Three-index conditions on a few orbitals: the azide ion (N₃⁻), (12e, 10o)

The model geometry is linear, with these bond lengths in Å: N1–N2, N2–N3 1.18. H is the Coulomb Hamiltonian of 12 electrons in the 10 natural orbitals of a ¹Ag CASSCF/def2-TZVP solution, with 5 inner orbitals (3 ag, 2 b₁u) kept full. This finite model is defined by its integrals in double precision, and its lower bounds say nothing about the continuum.

Orbitals (D2h labels; main atomic weights):
1 (ag): σ(N–N); N1/N3 2p 50%, N2 2s 48%
2 (b₂u), 3 (b₃u): π(N–N); N2 2p 60%, N1/N3 2p 40%
4 (b₁u): σ(N–N); N1/N3 2p 52%, N2 2p 45%
5 (b₂g), 6 (b₃g): nonbonding π; N1/N3 2p 98%
7 (b₂u), 8 (b₃u): π*(N–N); N1/N3 2p 60%, N2 2p 40%
9 (ag): σ*(N–N); N2 2s 44%, N1/N3 2p 43%
10 (b₁u): σ*(N–N); N2 2p 39%, N1/N3 2p 36%

The determinant Φ with occupations |2222220000⟩ lies at −163.3325 hartree. E is H's lowest singlet eigenvalue, in millihartree (mEh) from there, and −E will be called the correlation energy. On which orbitals must T1 and T2′ be imposed to mend the DQG lower bound?

Energy bounds are rounded outwards (lower ones down, upper ones up). The gaps and percentages that follow come from the printed numbers.

⟨H⟩ is linear in the one- and two-electron density matrices (the moments), so its minimum under conditions that every state obeys is a lower bound, here certified in interval arithmetic. The minimizing moments are called the optimum. With annihilators a, occupations n = a†a and their total N, ⟨B†B⟩ ≥ 0 for any linear combination B of monomials aa (D), a†a† (Q) or a†a (G). For aaa (T1) or a†aa (T2), the three-electron terms cancel in ⟨B†B + BB†⟩ ≥ 0. T2′ is ⟨B†B + CC†⟩ ≥ 0, where C is of type a†aa and B adds single annihilators to it. The moments are spin-invariant, and obey the sum rules ⟨X(N − 12)⟩ = ⟨XS_z⟩ = 0 for X = 1 or a†a.

Full CI (1,844 ¹Ag functions) gives a state Ψ with the leading weights |2222220000⟩ 0.893, |2222111100⟩ 0.025, |2222202000⟩ 0.013, |2222020200⟩ 0.013, |2112221100⟩ 0.0064, |2221211010⟩ 0.0047 and occupations 1.984, 1.974, 1.974, 1.973, 1.935, 1.935, 0.091, 0.091, 0.029, 0.015. Ψ proves E ≤ −204.254 and is numerically exact, so a lower bound's gap to that is its own slack. DQG gives E ≥ −227.4 in 0.2 s, a gap of 23.146 mEh, or 11% of the correlation energy.

Restricted to k orbitals, T1 and T2′ are matrices with one row for each operator, or k(2k² − k + 1) spin-adapted rows. The DQG optimum, with (uncertified) occupations 1.978, 1.968, 1.968, 1.972, 1.922, 1.922, 0.109, 0.109, 0.034, 0.020, violates them by over 10⁻⁵ on 0 of the 45 pairs, 15 of the 120 triples and 88 of the 210 quadruples of orbitals. An eigenvalue is the least value of a condition's mean square over B with coefficients of norm 1. Each line below adds the conditions on one of the most violated sets to DQG, or on all sets of a size at once, as separate matrices.
orbitals | rows | lowest eigenvalue | E ≥ | DQG gap closed
{4,9,10} | 48 | −0.0026 | −226.5 | 3.9%
{1,4,10} | 48 | −0.0015 | −227.3 | 0.4%
{4,7,10} | 48 | −0.0012 | −227.4 | 0%
{1,4,9,10} | 116 | −0.0042 | −224.7 | 12%
{1,2,6,7} | 116 | −0.0032 | −227.4 | 0%
{1,3,5,8} | 116 | −0.0032 | −227.4 | 0%
{5,6,7,8} | 116 | −0.0030 | −227.3 | 0.4%
all pairs | 630 | – | −227.4 | 0%
all triples | 5760 | – | −226.2 | 5.2%

Now grow the best of those quadruples, 1, 4 [σ(N–N)] and 9, 10 [σ*(N–N)], by adding each time the orbital that exposes the lowest eigenvalue. The DQG optimum violates T1 on the set. For B = a₁₀↑a₉↑a₄↑ (braces are anticommutators), {B†, B} = n₄↑n₉↑n₁₀↑ + (1−n₄↑)(1−n₉↑)(1−n₁₀↑) = 1 − n₄↑ − n₉↑ − n₁₀↑ + n₄↑n₉↑ + n₄↑n₁₀↑ + n₉↑n₁₀↑ has the mean 0.0003 in Ψ, but −0.0017 in that optimum.
The DQG optimum violates T2′ on the set. Take B₁ = a†₄↓a₁₀↑a₉↑ and B₂ = a†₉↓a₁₀↑a₄↑.
rounded mean of | Ψ | DQG
{B₁†, B₁} = (1−n₄↓)n₉↑n₁₀↑ + n₄↓(1−n₉↑)(1−n₁₀↑) = n₄↓ − n₄↓n₉↑ − n₄↓n₁₀↑ + n₉↑n₁₀↑ | 0.9692 | 0.9723
{B₂†, B₂} = n₄↑(1−n₉↓)n₁₀↑ + (1−n₄↑)n₉↓(1−n₁₀↑) | 0.0027 | 0.0007
{B₁†, B₂} = −[n₁₀↑ + (1−n₁₀↑)]a†₉↑a†₉↓a₄↓a₄↑ = −a†₉↑a†₉↓a₄↓a₄↑ | 0.0365 | 0.0529
In the last column the cross term's size exceeds the Cauchy–Schwarz limit √(0.9723×0.0007) = 0.0261. For B = B₁ − 12B₂, ⟨B†B + BB†⟩ = 0.9723 + 144×0.0007 − 24×0.0529 = −0.1965, against 0.4820 in Ψ. With 116 rows on {1,4,9,10} (0.3 s), E ≥ −224.7: 12% of the DQG gap is closed.

Adding orbital 2, 3, 5, 6, 7 or 8 would expose an eigenvalue of −0.0015, −0.0015, −0.0010, −0.0010, −0.0018 or −0.0018, so 7 [π*(N–N)] is next. The previous optimum violates T1 on the enlarged set. Take B₁ = a₁₀↑a₉↓a₉↑, B₂ = a₁₀↑a₇↓a₇↑, B₃ = a₁₀↑a₁↓a₁↑ and B₄ = a₉↑a₄↑a₁↓, with {B₂†, B₄} = 0.
rounded mean of | Ψ | optimum
{B₁†, B₁} = n₉↑n₉↓n₁₀↑ + (1−n₉↑)(1−n₉↓)(1−n₁₀↑) = 1 − n₉↑ − n₉↓ − n₁₀↑ + n₉↑n₉↓ + n₉↑n₁₀↑ + n₉↓n₁₀↑ | 0.968542 | 0.972468
{B₂†, B₂} = n₇↑n₇↓n₁₀↑ + (1−n₇↑)(1−n₇↓)(1−n₁₀↑) | 0.926204 | 0.916811
{B₃†, B₃} = n₁↑n₁↓n₁₀↑ + (1−n₁↑)(1−n₁↓)(1−n₁₀↑) | 0.006916 | 0.009217
{B₄†, B₄} = n₁↓n₄↑n₉↑ + (1−n₁↓)(1−n₄↑)(1−n₉↑) | 0.006218 | 0.003647
{B₁†, B₂} = [n₁₀↑ + (1−n₁₀↑)]a†₉↑a†₉↓a₇↓a₇↑ = a†₉↑a†₉↓a₇↓a₇↑ | 0.003147 | 0.004204
{B₁†, B₃} = [n₁₀↑ + (1−n₁₀↑)]a†₉↑a†₉↓a₁↓a₁↑ = a†₉↑a†₉↓a₁↓a₁↑ | −0.032087 | −0.026525
{B₁†, B₄} = [n₉↑ + (1−n₉↑)]a†₉↓a†₁₀↑a₄↑a₁↓ = a†₉↓a†₁₀↑a₄↑a₁↓ | 0.030336 | 0.032275
{B₂†, B₃} = [n₁₀↑ + (1−n₁₀↑)]a†₇↑a†₇↓a₁↓a₁↑ = a†₇↑a†₇↓a₁↓a₁↑ | −0.017743 | −0.038223
{B₃†, B₄} = −[n₁↓ + (1−n₁↓)]a†₁↑a†₁₀↑a₉↑a₄↑ = −a†₁↑a†₁₀↑a₉↑a₄↑ | −0.005329 | −0.005135
For B = B₁ − 2B₂ − 41B₃ − 67B₄, the last column gives ⟨B†B + BB†⟩ = 0.972468 + 4×0.916811 + 1681×0.009217 + 4489×0.003647 − 4×0.004204 + 82×0.026525 − 134×0.032275 − 164×0.038223 − 5494×0.005135 = −0.142006, against 10.577900 in Ψ.
The previous optimum violates T2′ on the enlarged set. Take B₁ = a†₇↓a₁₀↑a₁↑ and B₂ = a†₇↓a₉↑a₄↑.
rounded mean of | Ψ | optimum
{B₁†, B₁} = n₁↑(1−n₇↓)n₁₀↑ + (1−n₁↑)n₇↓(1−n₁₀↑) = n₇↓ − n₁↑n₇↓ + n₁↑n₁₀↑ − n₇↓n₁₀↑ | 0.0067 | 0.0079
{B₂†, B₂} = n₄↑(1−n₇↓)n₉↑ + (1−n₄↑)n₇↓(1−n₉↑) | 0.0064 | 0.0019
{B₁†, B₂} = [(1−n₇↓) + n₇↓]a†₁↑a†₁₀↑a₉↑a₄↑ = a†₁↑a†₁₀↑a₉↑a₄↑ | 0.0053 | 0.0051
In the last column the cross term's size exceeds the Cauchy–Schwarz limit √(0.0079×0.0019) = 0.0039. For B = B₁ − 2B₂, ⟨B†B + BB†⟩ = 0.0079 + 4×0.0019 − 4×0.0051 = −0.0049, against 0.0111 in Ψ. With 230 rows on {1,4,7,9,10} (0.3 s), E ≥ −224.5: 13% of the DQG gap is closed.

Adding orbital 2, 3, 5, 6 or 8 would expose an eigenvalue of −0.0022, −0.0018, −0.00090, −0.0016 or −0.0020, so 2 [π(N–N)] is next. The previous optimum violates T1 on the enlarged set. Take B₁ = a₁₀↑a₇↑a₂↓ and B₂ = a₁₀↓a₇↑a₂↑.
rounded mean of | Ψ | optimum
{B₁†, B₁} = n₂↓n₇↑n₁₀↑ + (1−n₂↓)(1−n₇↑)(1−n₁₀↑) = 1 − n₂↓ − n₇↑ − n₁₀↑ + n₂↓n₇↑ + n₂↓n₁₀↑ + n₇↑n₁₀↑ | 0.00697 | 0.00495
{B₂†, B₂} = n₂↑n₇↑n₁₀↓ + (1−n₂↑)(1−n₇↑)(1−n₁₀↓) | 0.00156 | −0.00001
{B₁†, B₂} = [n₇↑ + (1−n₇↑)]a†₂↓a†₁₀↑a₁₀↓a₂↑ = a†₂↓a†₁₀↑a₁₀↓a₂↑ | 0.00041 | 0.00126
The last column's −0.00001 for B₂ is already impossible, and the cross term makes it worse. For B = B₁ − 3B₂, ⟨B†B + BB†⟩ = 0.00495 − 9×0.00001 − 6×0.00126 = −0.00270, against 0.01855 in Ψ.
The previous optimum violates T2′ on the enlarged set. Take B₁ = a†₂↓a₇↑a₁↑ and B₂ = a†₁↓a₇↑a₂↑.
rounded mean of | Ψ | optimum
{B₁†, B₁} = n₁↑(1−n₂↓)n₇↑ + (1−n₁↑)n₂↓(1−n₇↑) = n₂↓ − n₁↑n₂↓ + n₁↑n₇↑ − n₂↓n₇↑ | 0.0107 | 0.0111
{B₂†, B₂} = (1−n₁↓)n₂↑n₇↑ + n₁↓(1−n₂↑)(1−n₇↑) | 0.0016 | 0.0008
{B₁†, B₂} = −[n₇↑ + (1−n₇↑)]a†₁↑a†₁↓a₂↓a₂↑ = −a†₁↑a†₁↓a₂↓a₂↑ | −0.0020 | −0.0047
In the last column the cross term's size exceeds the Cauchy–Schwarz limit √(0.0111×0.0008) = 0.0030. For B = B₁ + 2B₂, ⟨B†B + BB†⟩ = 0.0111 + 4×0.0008 − 4×0.0047 = −0.0045, against 0.0091 in Ψ. With 402 rows on {1,2,4,7,9,10} (0.5 s), E ≥ −223.44: 17% of the DQG gap is closed.

Adding orbital 3, 5, 6 or 8 would expose an eigenvalue of −0.0019, −0.0011, −0.0035 or −0.00097, so 6 [nonbonding π] is next. With 644 rows on {1,2,4,6,7,9,10} (0.9 s), E ≥ −221.30: 26% of the DQG gap is closed.

Adding orbital 3, 5 or 8 would expose an eigenvalue of −0.0030, −0.0020 or −0.0017, so 3 [π(N–N)] is next. With 968 rows on {1,2,3,4,6,7,9,10} (1.7 s), E ≥ −219.96: 32% of the DQG gap is closed.

Adding orbital 5 or 8 would expose an eigenvalue of −0.0044 or −0.0031, so 5 [nonbonding π] is next. With 1,386 rows on {1,2,3,4,5,6,7,9,10} (3.6 s), E ≥ −216.73: 46% of the DQG gap is closed.

Orbital 8 [π*(N–N)] comes last. With 1,910 rows on {1,2,3,4,5,6,7,8,9,10} (4.9 s), E ≥ −205.638: 94% of the DQG gap is closed, and 1.384 mEh (0.68% of the correlation energy) is left.

Leaving one orbital out loses part of the full gain, from DQG to T1 and T2′ on all orbitals:
orbital | occupation in Ψ | E ≥ | share of the full gain lost
1 [σ(N–N)] | 1.984 | −218.83 | 61%
2 [π(N–N)] | 1.974 | −217.89 | 56%
3 [π(N–N)] | 1.974 | −217.89 | 56%
4 [σ(N–N)] | 1.973 | −219.55 | 64%
5 [nonbonding π] | 1.935 | −215.54 | 46%
6 [nonbonding π] | 1.935 | −215.54 | 46%
7 [π*(N–N)] | 0.091 | −216.73 | 51%
8 [π*(N–N)] | 0.091 | −216.73 | 51%
9 [σ*(N–N)] | 0.029 | −221.44 | 73%
10 [σ*(N–N)] | 0.015 | −217.29 | 54%